A correlation in the three-state Potts antiferromagnet on the square lattice with axial second neighbours

The infinite square lattice with axial second neighbours has a site at each integer (x,y). Bonds join sites that differ by (1,0), (0,1) or (2,0). Each site has one of the colours a, b, c, and δᵢⱼ is 1 for equal colours and 0 otherwise. The Boltzmann weight has a factor (2/3)^δᵢⱼ for each bond. Bound ⟨δᵢⱼ⟩ on sites (0,0) and (2,0), averaged over the lattice's symmetries, in any periodic Gibbs state.

Bounds are rounded outwards (lower ones down, upper ones up), and the gaps between them come from the printed numbers.

Averaging over lattice symmetries and permuting the colours keeps a state Gibbs. In a Gibbs state any finite set of free sites has Boltzmann probabilities given its boundary (the Dobrushin–Lanford–Ruelle equations), but the boundary's distribution is unknown. So any quantity's average lies between its least and greatest conditional mean, and terms that average to zero by symmetry may be added to it first. The tables give these conditional means, with one boundary state for each distinct row of means, and in each ⟨X⟩ is the wanted average.

Let site 0 = (0,0) be free, with the boundary 1 = (1,0), 2 = (−1,0), 3 = (0,1), 4 = (0,−1), 5 = (2,0), 6 = (−2,0). Take X = (δ₀₅ + δ₀₆)/2 and Y = δ₁₂. By symmetry ⟨X⟩ = ⟨Y⟩.
boundary | odds a:b:c | X | Y | X − (1/20)(X − Y) | X + (1/20)(X − Y)
aaaaaa | 64:729:729 | 32/761 | 1 | 0.090 | −0.006
aaaaab | 32:162:243 | 97/437 | 1 | 0.261 | 0.183
aaaabb | 16:36:81 | 36/133 | 1 | 0.307 | 0.234
aaaabc | 8:27:27 | 27/62 | 1 | 0.464 | 0.407
aaabaa | 32:162:243 | 32/437 | 1 | 0.120 | 0.027
aaabab | 16:36:81 | 26/133 | 1 | 0.236 | 0.155
aaabac | 8:27:27 | 35/124 | 1 | 0.318 | 0.246
aaabbb | 8:8:27 | 8/43 | 1 | 0.227 | 0.145
aaabbc | 4:6:9 | 15/38 | 1 | 0.425 | 0.364
aaabcc | 4:9:6 | 6/19 | 1 | 0.350 | 0.282
aabbaa | 16:36:81 | 16/133 | 1 | 0.164 | 0.076
aabbac | 4:6:9 | 13/38 | 1 | 0.375 | 0.309
aabbcc | 1:1:1 | 1/3 | 1 | 0.367 | 0.300
aabcaa | 8:27:27 | 4/31 | 1 | 0.173 | 0.085
aabcab | 4:6:9 | 5/19 | 1 | 0.300 | 0.226
aabcbb | 6:4:9 | 4/19 | 1 | 0.250 | 0.171
abaaaa | 32:162:243 | 32/437 | 0 | 8/115 | 0.077
abaaab | 16:36:81 | 26/133 | 0 | 0.186 | 0.205
abaaac | 8:27:27 | 35/124 | 0 | 0.268 | 0.296
abaabb | 8:8:27 | 8/43 | 0 | 0.177 | 0.195
abaabc | 4:6:9 | 15/38 | 0 | 0.375 | 63/152
abaacc | 4:9:6 | 6/19 | 0 | 0.300 | 0.332
ababaa | 16:36:81 | 16/133 | 0 | 0.114 | 0.126
ababac | 4:6:9 | 13/38 | 0 | 0.325 | 0.359
ababcc | 1:1:1 | 1/3 | 0 | 0.317 | 0.350
abacaa | 8:27:27 | 4/31 | 0 | 0.123 | 0.135
abacab | 4:6:9 | 5/19 | 0 | 0.250 | 0.276
abacbb | 6:4:9 | 4/19 | 0 | 0.200 | 0.221
X − (1/20)(X − Y) is least at abaaaa, so ⟨X⟩ ≥ 8/115. X + (1/20)(X − Y) is greatest at abaabc, so ⟨X⟩ ≤ 63/152.

Using every such identity gives a linear program for the boundary states' probabilities. Each row below adds one set of free sites, which replaces any that it contains. Gaps are relative to |⟨δᵢⱼ⟩ − 1/3|, the distance from random states, which is 0.078 at the Monte Carlo estimate ⟨δᵢⱼ⟩ ≈ 0.255.
region added | unknowns | ⟨δᵢⱼ⟩ ≥ | ⟨δᵢⱼ⟩ ≤ | gap | time
each single site | 50 | 0.095 | 0.399 | 390% | 0.01 s
(0,0), (1,0) | 332 | 0.095 | 0.381 | 367% | 0.06 s
(0,0), (2,0) | 1,285 | 0.224 | 0.290 | 85% | 1 s

In row 2, the range is [0.071, 0.436] from one region and its own symmetries alone, the same with identities between single sites and [0.095, 0.381] with those between pairs. The largest shifts, in total variation, that each neighbour alone can cause in a site's distribution sum to as much as 6×81/437 ≈ 1.11, so Dobrushin's criterion does not apply. With the weight (2/3)^(δᵢⱼ) changed to w^(δᵢⱼ), row 2 gives [0.009, 0.451] at w = 1/3, [0.036, 0.414] at w = 1/2, [0.173, 0.359] at w = 4/5 and [0.228, 0.349] at w = 7/8.